Weighted clusters for the transverse-field Ising ferromagnet on the pendant-spin hyperoctagon lattice, J = (−1, −1), h = 2

Spins 1/2 with Pauli matrices X, Y, Z sit on the infinite hyperoctagon lattice with one extra site hanging from every site. Its 3D cell has eight sites (A1 to A4, B1 to B4), and A3(0,1,0) is A3 shifted by (0,1,0) cells. Each cell's ten bonds form two symmetry classes:
class 1, J₁ = −1: A1–A2, A1–A3(0,1,0), A1–A4(−1,0,−1), A2–A3, A2–A4(−1,0,0), A3–A4 (making a connected net)
class 2, J₂ = −1: A1–B1, A2–B3, A3–B2, A4–B4 (to the pendant sites, making dimers)
H = Σ J ZᵢZⱼ − h Σ Xᵢ counts each bond once, with h = 2. Bound the ground-state energy per site, e.

Bounds are rounded outwards (lower ones down, upper ones up). Unless stated otherwise, gaps and percentages come from the printed numbers.

Let z₁, z₂ be the means of ⟨ZZ⟩ over each class and x(A), x(B) those of ⟨X⟩ over each letter's sites. Then e = −0.75 z₁ − 0.5 z₂ − x(A) − x(B). A site's X term anticommutes with its half of its bonds, of norm 2 at an A site and 0.5 at a B site. Their squares add, so e ≥ −(1/2)√(2² + 2²) − (1/2)√(2² + 0.5²) ≥ −2.4450.

Any state bounds e from above. These repeat a unit along the given cell vectors, perhaps with commuting or disjoint gates on top, so that interval arithmetic can evaluate them on the infinite lattice.
optimized unit | repeated by | e ≤
eight unentangled spins | (1,0,0) (0,1,0) (0,0,1) | −2.1574
eight spins with 10 commuting gates exp(−iθSᶻSᶻ), one a bond, in local axes | (1,0,0) (0,1,0) (0,0,1) | −2.1838
one 16-site cluster | (1,1,2) (1,0,0) (0,1,0) | −2.1804
two 12-site clusters joined by four 4-site gates | (1,1,−1) (1,0,1) (0,1,1) | −2.1872

For Anderson's cluster bound, spread one cell's total couplings, −6 for z₁, −4 for z₂, −8 for x(A) and −8 for x(B), over the matching terms in a cluster, to make an operator W. Averaged over its symmetry copies, ⟨W⟩ = 8e in the ground state, so e ≥ λ/8 for its lowest eigenvalue λ. The weights can be tuned, and other terms added with weights that cancel over equivalent places, since neither changes that average. These are six of 31 clusters tried with tuned weights, each the best trade-off of bound and simplicity in its size range, except IV, picked as a weaker contrast:
I, A1 with its four neighbours: A1, B1, A2, A3(0,1,0), A4(−1,0,−1)
II, a class-1 bond with five of its six neighbours: A1, A2, B1, A3, A4(−1,0,0), A3(0,1,0), A4(−1,0,−1)
III, a class-1 bond with its six neighbours: A1, A2, B1, B3, A3, A3(0,1,0), A4(−1,0,0), A4(−1,0,−1)
IV, A1 with its four neighbours and three further sites: A1, B1, A2, A3(0,1,0), A4(−1,0,−1), B3, B2(0,1,0), B4(−1,0,−1)
V, A1 with its four neighbours and six further sites: A1, A2, B1, A3(0,1,0), A4(−1,0,−1), B2(0,1,0), B4(−1,0,−1), A2(0,1,0), A2(0,0,−1), A4(0,1,0), A3(−1,0,−1)
VI, A1 with its four neighbours and eight further sites: A1, A2, B1, A3(0,1,0), A4(−1,0,−1), B2(0,1,0), B4(−1,0,−1), A2(0,1,0), A2(0,0,−1), A3, A4(−1,0,0), A4(0,1,0), A3(−1,0,−1)

The table has certified lower bounds on e, with the number of free weights in brackets. The gap is from a row's best bound to the best trial state's energy, relative to that energy's magnitude, 2.1872.
cluster | sites | bonds by class | equal weights | tuned weights | added pair terms | added three-site terms | gap | seconds
I | 5 | 3+1 | −2.2981 | −2.2393 (1) | none free | none free | 2.4% | <0.1
II | 7 | 5+1 | −2.2879 | −2.2259 (5) | −2.2133 (21) | −2.2130 (82) | 1.2% | 0.6
III | 8 | 5+2 | −2.2807 | −2.2175 (2) | −2.2128 (10) | −2.2128 (33) | 1.2% | 0.7
IV | 8 | 3+4 | −2.2689 | −2.2312 (3) | −2.2303 (8) | −2.2303 (22) | 2.0% | 0.2
V | 11 | 7+3 | −2.2728 | −2.2088 (9) | −2.2006 (56) | not run | 0.61% | 5
VI | 13 | 9+3 | −2.2724 | −2.2058 (11) | not run | not run | 0.85% | 10
On V, tuned weights close 75% of the gap from −2.2728 and added pair terms 9.6%. The 7 sites of II beat the 8 of IV by 0.0173.

Number the sites of V from 1 to 11. Each row's terms share its weight evenly.
for | terms | equal weight | mean in a ground state of that W | tuned weight
z₁ | 1–2 | −6/7 | 0.503 | −0.9
z₁ | 1–4, 1–5 | −12/7 | 0.601 | −3.2
z₁ | 4–8, 5–9 | −12/7 | 0.492 | −0.9
z₁ | 4–10, 5–11 | −12/7 | 0.492 | −1
z₂ | 1–3 | −4/3 | 0.387 | −1.8
z₂ | 4–6, 5–7 | −8/3 | 0.383 | −2.2
x(A) | 1 | −1 | 0.591 | −3.1
x(A) | 2 | −1 | 0.853 | −0.4
x(A) | 4, 5 | −2 | 0.622 | −3.7
x(A) | 8, 9 | −2 | 0.860 | −0.4
x(A) | 10, 11 | −2 | 0.860 | −0.4
x(B) | 3 | −8/3 | 0.920 | −3.6
x(B) | 6, 7 | −16/3 | 0.921 | −4.4
Equal weights let x(A) be 0.591 on site 1 but 0.860 on the equivalent site 10. Tuning gives these two terms the weights −3.1 and −0.20, and both means become 0.734 in a mixture of the tuned W's lowest states. With these rounded weights, interval Cholesky factorization proves W ≥ −17.6706, so e ≥ −2.2089. The table's −2.2088 comes from a separate certificate, with the weights tuned to seven decimals.

That optimum still tells apart operators that the lattice makes equivalent. Added terms equalize the sets (a) and (b) in turn, each the best of up to four tried, using eight of the 47 further free weights.
set | added terms | mean just before its turn | weight
(a) | Z₁Z₈, Z₁Z₉ | 0.421 | 0.14
(a) | Z₁Z₁₀, Z₁Z₁₁ | 0.421 | 0.15
(a) | Z₂Z₄, Z₂Z₅ | 0.458 | 0.36
(a) | Z₄Z₅ | 0.414 | −1.35
(a) | Z₈Z₁₀, Z₉Z₁₁ | 0.538 | 0.7
(b) | Y₁Y₈, Y₁Y₉ | −0.036 | 0.04
(b) | Y₁Y₁₀, Y₁Y₁₁ | −0.036 | 0.04
(b) | Y₂Y₄, Y₂Y₅ | −0.021 | 0.33
(b) | Y₄Y₅ | −0.056 | −0.59
(b) | Y₈Y₁₀, Y₉Y₁₁ | 0.014 | 0.18
The 13 earlier weights are now −0.52, −2.34, −1.57, −1.57, −0.94, −3.06, −1.81, 0, −5.87, −0.16, −0.16, −1.83, −6.17. With this rounding, W ≥ −17.6292, so e ≥ −2.2037, a gain of 0.0052. With unrounded weights, the two steps bring 63% and 37% of the gain. The table's −2.2006 comes from a separate certificate, with all 56 free weights tuned to seven decimals.

The best lower bound is the table's entry for V with added pair terms, whose certificate isn't printed. So −2.2006 ≤ e ≤ −2.1872, which is 0.0298 to 0.0432 below the unentangled state's −2.1574. Quantum Monte Carlo on 1728 sites at temperature 1/10 gives an uncertified −2.1884 ± 0.0005, 91% of the way from the lower bound to the upper.
uncertified mean | optimum of cluster V | best trial state | difference × coefficient in e
z₁ | 0.5088 | 0.5572 | −0.0363
z₂ | 0.3191 | 0.3280 | −0.0045
x(A) | 0.7185 | 0.6696 | 0.0489
x(B) | 0.9409 | 0.9357 | 0.0052
The last column adds up to 0.0133, which differs from cluster V's gap of 0.0134 owing to rounding.

Retuning cluster V, without added terms, at other values of h gives these bounds, beside its uncertified means:
h | e ≥ | z₁ | z₂ | x(A) | x(B)
0.5 | −1.3254 | 0.98 | 0.89 | 0.13 | 0.45
1 | −1.5285 | 0.91 | 0.67 | 0.29 | 0.73
1.5 | −1.8266 | 0.76 | 0.47 | 0.50 | 0.87
2.5 | −2.6505 | 0.32 | 0.23 | 0.86 | 0.97
3 | −3.1187 | 0.23 | 0.18 | 0.92 | 0.98
4 | −4.0845 | 0.15 | 0.13 | 0.96 | 0.99
Used as a trial state at another h, the original ground state has energy e + (−0.5 x(A) − 0.5 x(B))(h − 2), which can't be below that row's bound. Since e ≤ −2.1872, h = 2.5 gives 0.5 x(A) + 0.5 x(B) ≤ (−2.6505 + 2.1872)/(−0.5) ≤ 0.927 and h = 1.5 gives 0.5 x(A) + 0.5 x(B) ≥ (−1.8266 + 2.1872)/0.5 ≥ 0.721.